Squares of differential operators for a quartic dispersion

(a) On the line, with p = −i d/dx, let H = p⁴ + (1/2)px²p + x². Enclose E₀, the infimum of ⟨H⟩.
(b) As in (a), with H = p⁴ + px²p + x².
(c) As in (a), with H = p⁴ + 2px²p + x².

Bounds are rounded outwards (lower ones down, upper ones up). Gaps and percentages come from the rounded numbers as printed.

(a) H is real, so take ψ real. Products are reduced by parts: ∫fψψ′ = −½∫f′ψ², ∫fψ′ψ″ = −½∫f′ψ′² and ∫fψψ″ = ∫(½f″ψ² − fψ′²).

The squares
  ‖ψ″ + (1/2)ψ‖² = ⟨p⁴ − p² + 1/4⟩
  (1/2)‖xψ′‖² = ⟨(1/2)px²p⟩
  ‖ψ′ + xψ‖² = ⟨p² + x² − 1⟩
add up to ⟨H − 3/4⟩, so E₀ ≥ 3/4 = 0.75.

Mixing xψ′ into the squares does better:
  ‖ψ″ + (7/10)xψ′ + (7/10)ψ‖² = ⟨p⁴ + (49/100)px²p − (21/10)p²⟩
  (1/100)‖xψ′ + ψ‖² = ⟨(1/100)px²p⟩
  (21/10)‖ψ′ + (43/63)xψ‖² = ⟨(21/10)p² + (1849/1890)x² − 43/30⟩
  (41/1890)‖xψ‖² = ⟨(41/1890)x²⟩
These add up to ⟨H − 43/30⟩, so E₀ ≥ 43/30 > 1.4333.

The state e^(−x²/3) has ⟨p⁴⟩ = 1/3, ⟨px²p⟩ = 3/4 and ⟨x²⟩ = 3/4, so E₀ ≤ 1/3 + 3/8 + 3/4 = 35/24 < 1.4584.

So 1.4333 ≤ E₀ ≤ 1.4584, a gap of 2.1% of the height above the least value of H's Weyl symbol (1.21). Numerically (uncertified) E₀ ≈ 1.45666. On the same scale the lower bounds 0.7500 and 1.4333 miss it by 58% and 1.9%, and the upper by 0.14%.

(b) The squares
  ‖ψ″ + (1/2)ψ‖² = ⟨p⁴ − p² + 1/4⟩
  ‖xψ′‖² = ⟨px²p⟩
  ‖ψ′ + xψ‖² = ⟨p² + x² − 1⟩
add up to ⟨H − 3/4⟩, so E₀ ≥ 3/4 = 0.75.

Mixing xψ′ into the squares does better:
  ‖ψ″ + xψ′ + (4/5)ψ‖² = ⟨p⁴ + px²p − (13/5)p² − 4/25⟩
  (13/5)‖ψ′ + (8/13)xψ‖² = ⟨(13/5)p² + (64/65)x² − 8/5⟩
  (1/65)‖xψ‖² = ⟨(1/65)x²⟩
These add up to ⟨H − 44/25⟩, so E₀ ≥ 44/25 = 1.76.

The state e^(−x²/3) has ⟨p⁴⟩ = 1/3, ⟨px²p⟩ = 3/4 and ⟨x²⟩ = 3/4, so E₀ ≤ 1/3 + 3/4 + 3/4 = 11/6 < 1.834.

So 1.760 ≤ E₀ ≤ 1.834, a gap of 5.6% of the height above the least value of H's Weyl symbol (1.32). Numerically (uncertified) E₀ ≈ 1.8159. On the same scale the lower bounds 0.750 and 1.760 miss it by 81% and 4.2%, and the upper by 1.4%.

(c) The squares
  ‖ψ″ + (1/2)ψ‖² = ⟨p⁴ − p² + 1/4⟩
  2‖xψ′‖² = ⟨2px²p⟩
  ‖ψ′ + xψ‖² = ⟨p² + x² − 1⟩
add up to ⟨H − 3/4⟩, so E₀ ≥ 3/4 = 0.75.

Mixing xψ′ into the squares does better:
  ‖ψ″ + (7/5)xψ′ + (19/20)ψ‖² = ⟨p⁴ + (49/25)px²p − (33/10)p² − 171/400⟩
  (1/25)‖xψ′ + (1/2)ψ‖² = ⟨(1/25)px²p − 1/100⟩
  (33/10)‖ψ′ + (6/11)xψ‖² = ⟨(33/10)p² + (54/55)x² − 9/5⟩
  (1/55)‖xψ‖² = ⟨(1/55)x²⟩
These add up to ⟨H − 179/80⟩, so E₀ ≥ 179/80 > 2.23.

The state e^(−x²/3) has ⟨p⁴⟩ = 1/3, ⟨px²p⟩ = 3/4 and ⟨x²⟩ = 3/4, so E₀ ≤ 1/3 + 3/2 + 3/4 = 31/12 < 2.59.

So 2.23 ≤ E₀ ≤ 2.59, a gap of 24% of the height above the least value of H's Weyl symbol (1.48). Numerically (uncertified) E₀ ≈ 2.477. On the same scale the lower bounds 0.75 and 2.23 miss it by 117% and 17%, and the upper by 7.6%.